Certifying the spin gap of 2,2′-bipyrrole in the Hubbard model

The molecule is C₈H₈N₂, with the SMILES c1c[nH]c(-c2ccc[nH]2)c1. Its 10 heavy atoms, numbered in that order, have one π orbital each, and the 11 bonds are 1–2–…–9, 1–10, 4–10 and 5–9. The Hamiltonian is H = −t Σ hᵢⱼ + Σ εᵢnᵢ + U Σ nᵢ↑nᵢ↓, where hᵢⱼ = Σσ (c†ᵢσ cⱼσ + h.c.) hops along a bond. Here t = 1 and U = 6, so energies are in units of t. The site energy εᵢ is −4.5 on nitrogens 3 and 9, and 0 elsewhere.

For 12 π electrons in this finite lattice model, E(S) is the lowest energy with total spin S. Which spin lies lowest, and by how much?

Bounds are rounded outwards (lower ones down, upper ones up). Gaps and percentages come from the rounded numbers.

The Hückel levels are −4.9796, −4.8931, −1.6525, −1.4168, −1, −0.3366, 0.5917, 1.2290, 1.5404 and 1.9175, so 12 free electrons close a shell below a gap of 0.9283. Atom by atom, the frontier orbitals are (0.19, 0.46, −0.03, −0.32, 0.32, 0.39, −0.19, −0.46, 0.03, −0.39) at −0.3366 and (0.11, −0.45, 0.15, −0.34, −0.34, 0.38, 0.11, −0.45, 0.15, 0.38) at 0.5917. The table has the first four of the five possible spins.

S | multiplets | free electrons | E(S) ≤ (Lanczos vector)
0 | 13,860 | −28.56 | −10.131
1 | 20,790 | −27.63 | −9.773
2 | 8,250 | −25.40 | −8.989
3 | 1,155 | −22.44 | −8.010

The trial states suggest Δ = E(1) − E(0) ≈ 0.358, but a positive lower bound on Δ needs a lower bound on E(1) above −10.131. We minimize ⟨H⟩ over moments for which ⟨A†B⟩ is a positive semidefinite matrix, and verify the dual solution in interval arithmetic. The sector enters as ⟨A†Z⟩ = 0 for Z = Σnᵢ − 12 and the total Sᶻ − S and S⁺, which annihilate a multiplet's top state. Moments are averaged over the symmetry (1↔7, 2↔8, 3↔9, 4↔5, 6↔10). Rung 0 draws A and B from 1, cᵢσ, nᵢ, nᵢ↑nᵢ↓, cᵢ↑cᵢ↓ and the spins Sᵢ, and each later rung adds a family, all together with adjoints, spin-rotated images and i ↔ j.

rung | added | moments | seconds | E(0) ≥ | E(1) ≥ | Δ ≥ | Δ ≤
0 | – | 180 and 325 | 0.4 | −16.555 | −15.627 | −5.496 | 6.782
1 | nᵢ↓cᵢ↑ on the 10 atoms | 250 and 465 | 0.5 | −10.974 | −10.641 | −0.510 | 1.201
2 | Sᶻᵢcⱼ↑ + S⁻ᵢcⱼ↓ on the 11 bonds | 534 and 1054 | 2.4 | −10.466 | −10.085 | 0.046 | 0.693
3 | Sᶻᵢcₖ↑ + S⁻ᵢcₖ↓ on the 14 pairs i, k two bonds apart | 1131 and 2386 | 17 | −10.300 | −9.982 | 0.149 | 0.527
4 | S⁺ᵢcⱼ↓ on the 11 bonds | 1188 and 3725 | 60 | −10.298 | −9.944 | 0.187 | 0.525
5 | c†ᵢσ cⱼσ′ and cᵢσ cⱼσ′ on the 11 bonds | 1470 and 4441 | 87 | −10.289 | −9.935 | 0.196 | 0.516

Rung 2 is the first to prove Δ > 0, and the last bracket is 89% as wide as the expected gap. For the other spins, rung 1 without the condition on S⁺ gives E(S) ≥ −9.731 for all S ≥ 2. So the ground state is a singlet, and these bounds put every other spin at least 0.196 higher. The differences of each rung's two lower bounds, 0.333, 0.381, 0.318, 0.354 and 0.354 from rung 1 on, are only estimates. At rung 2, a rotation-invariant mixture with only ⟨S²⟩ ≥ 2 has 534 moments and gives E(1) ≥ −10.483, a loss of 0.398. Keeping Sᶻ = 1 but dropping the condition on S⁺ gives −10.092, a loss of 0.007.

Some uncertified moments at rung 5, beside the symmetry-averaged trial states', are:

moment | S = 0, optimum | S = 0, trial | S = 1, optimum | S = 1, trial
⟨Sᶻ₁⟩ | 0.000 | 0.000 | −0.017 | −0.077
⟨Sᶻ₂⟩ | 0.000 | 0.000 | 0.258 | 0.277
⟨Sᶻ₃⟩ | 0.000 | 0.000 | 0.017 | 0.015
⟨Sᶻ₄⟩ | 0.000 | 0.000 | 0.092 | 0.074
⟨Sᶻ₆⟩ | 0.000 | 0.000 | 0.150 | 0.211
⟨h₁₂⟩ | 0.996 | 1.035 | 0.784 | 0.812
⟨h₁,₁₀⟩ | 0.750 | 0.677 | 0.849 | 0.828
⟨h₂₃⟩ | 0.520 | 0.499 | 0.457 | 0.434
⟨h₃₄⟩ | 0.522 | 0.500 | 0.457 | 0.433
⟨h₄₅⟩ | 0.668 | 0.555 | 0.850 | 0.891
⟨h₄,₁₀⟩ | 0.961 | 0.982 | 0.692 | 0.575
electrons per orbital at −1.0000 | 1.619 | 1.593 | 1.538 | 1.530
electrons per orbital at −0.3366 | 1.453 | 1.461 | 1.148 | 1.105
electrons per orbital at 0.5917 | 0.537 | 0.542 | 0.846 | 0.900
electrons per orbital at 1.2290 | 0.386 | 0.410 | 0.468 | 0.470